Ground state of a quantum graph with one independent loop and five Dirichlet ends

The wires are AB, AE, BC, CD, CE, DG, EF, AO, BO, DO, FO, FO of length 1. On each, the Hamiltonian is −d²/dx². At an end marked O, ψ = 0. At the vertices A to G, ψ is continuous and its outgoing slopes add up to zero. Bound the lowest level λ₁.

Bounds are rounded outwards (lower ones down, upper ones up), and the tabulated energies are rounded up. Gaps come from the printed bounds.

The total length is 12, and cutting DG would isolate a part from O, so rearrangement onto an interval with one free end gives λ₁ ≥ π²/576 ≥ 0.0171.

The torsion function w solves −w″ = 1. Its vertex values, named after the vertices, obey Σ(own − neighbour's)/ℓ = Σℓ/2, summed over a vertex's wires, of lengths ℓ:

6A − 2B − 2E = 3
−2A + 6B − 2C = 3
−2B + 6C − 2D − 2E = 3
−2C + 6D − 2G = 3
−2A − 2C + 6E − 2F = 3
−2E + 6F = 3
−2D + 2G = 1

So (A, B, C, D, E, F, G) = (728, 753, 1012, 852, 912, 477, 1025)/346.

wire | ℓ | w, with x from the first end | maximum | ∫w | ∫w²
AB | 1 | 364/173 + 99x/173 − x²/2 | 2.268 at x = 99/173 | 2.2235 | 4.9458
AE | 1 | 364/173 + 357x/346 − x²/2 | 2.636 at E | 2.4533 | 6.0435
BC | 1 | 753/346 + 216x/173 − x²/2 | 2.925 at C | 2.6339 | 6.9856
CD | 1 | 506/173 + 13x/346 − x²/2 | 2.926 at x = 13/346 | 2.7770 | 7.7308
CE | 1 | 506/173 + 73x/346 − x²/2 | 2.947 at x = 73/346 | 2.8637 | 8.2090
DG | 1 | 426/173 + x − x²/2 | 2.9624 at G | 2.7958 | 7.8385
EF | 1 | 456/173 − 131x/173 − x²/2 | 2.636 at E | 2.0906 | 4.5035
AO | 1 | 364/173 − 555x/346 − x²/2 | 2.104 at A | 1.1354 | 1.6593
BO | 1 | 753/346 − 290x/173 − x²/2 | 2.176 at B | 1.1715 | 1.7685
DO | 1 | 426/173 − 679x/346 − x²/2 | 2.462 at D | 1.3145 | 2.2347
FO | 1 | 477/346 − 152x/173 − x²/2 | 1.379 at F | 0.7726 | 0.7567
FO | 1 | 477/346 − 152x/173 − x²/2 | 1.379 at F | 0.7726 | 0.7567

For a positive function, the least value of −w″/w is a lower bound (Barta), so λ₁ ≥ 1/max w ≥ 0.3375. As a trial state, w gives λ₁ ≤ ∫w/∫w² ≈ 23.004/53.433, at most 0.4306.

Grounding one more vertex (ψ = 0 there) gives a lowest level of at most λ₂. The new torsion function peaks at 2.547 for A, 2.362 for B, 3/2 for C, 2.070 for D, 77/34 for E, 64/23 for F and 2.482 for G. With C grounded it has A = 6/5, B = 9/10, D = 1, E = 6/5, F = 9/10, G = 3/2 and peaks at G, so Barta gives λ₂ ≥ 0.666.

With more digits, the energy of w is 23.0043/53.4328 ≈ 0.43053, and its variance is 12/53.4328 − 0.43053² ≈ 0.03923. Temple's bound is 0.43053 − 0.03923/(0.666 − 0.43053), so λ₁ ≥ 0.2639, no better than Barta's 0.3375. Each further step solves −v″ = w and replaces w by v. The table gives its energy and variance, and Temple's bound both with λ₂ ≥ 0.666 and with λ₂ ≥ 0.945, which an exact count of levels proves.

step | upper | variance | lower, with 0.666 | with 0.945 | smaller gap/upper | time so far
1 | 0.43053 | 0.03923 | 0.2639 | 0.3542 | 18% | <1 ms
2 | 0.42163 | 0.000616 | 0.4191 | 0.4204 | 0.29% | 2 ms
3 | 0.421016 | 7.04×10⁻⁵ | 0.42072 | 0.42088 | 0.032% | 3 ms
4 | 0.4209158 | 1.27×10⁻⁵ | 0.420863 | 0.420891 | 0.0059% | 5 ms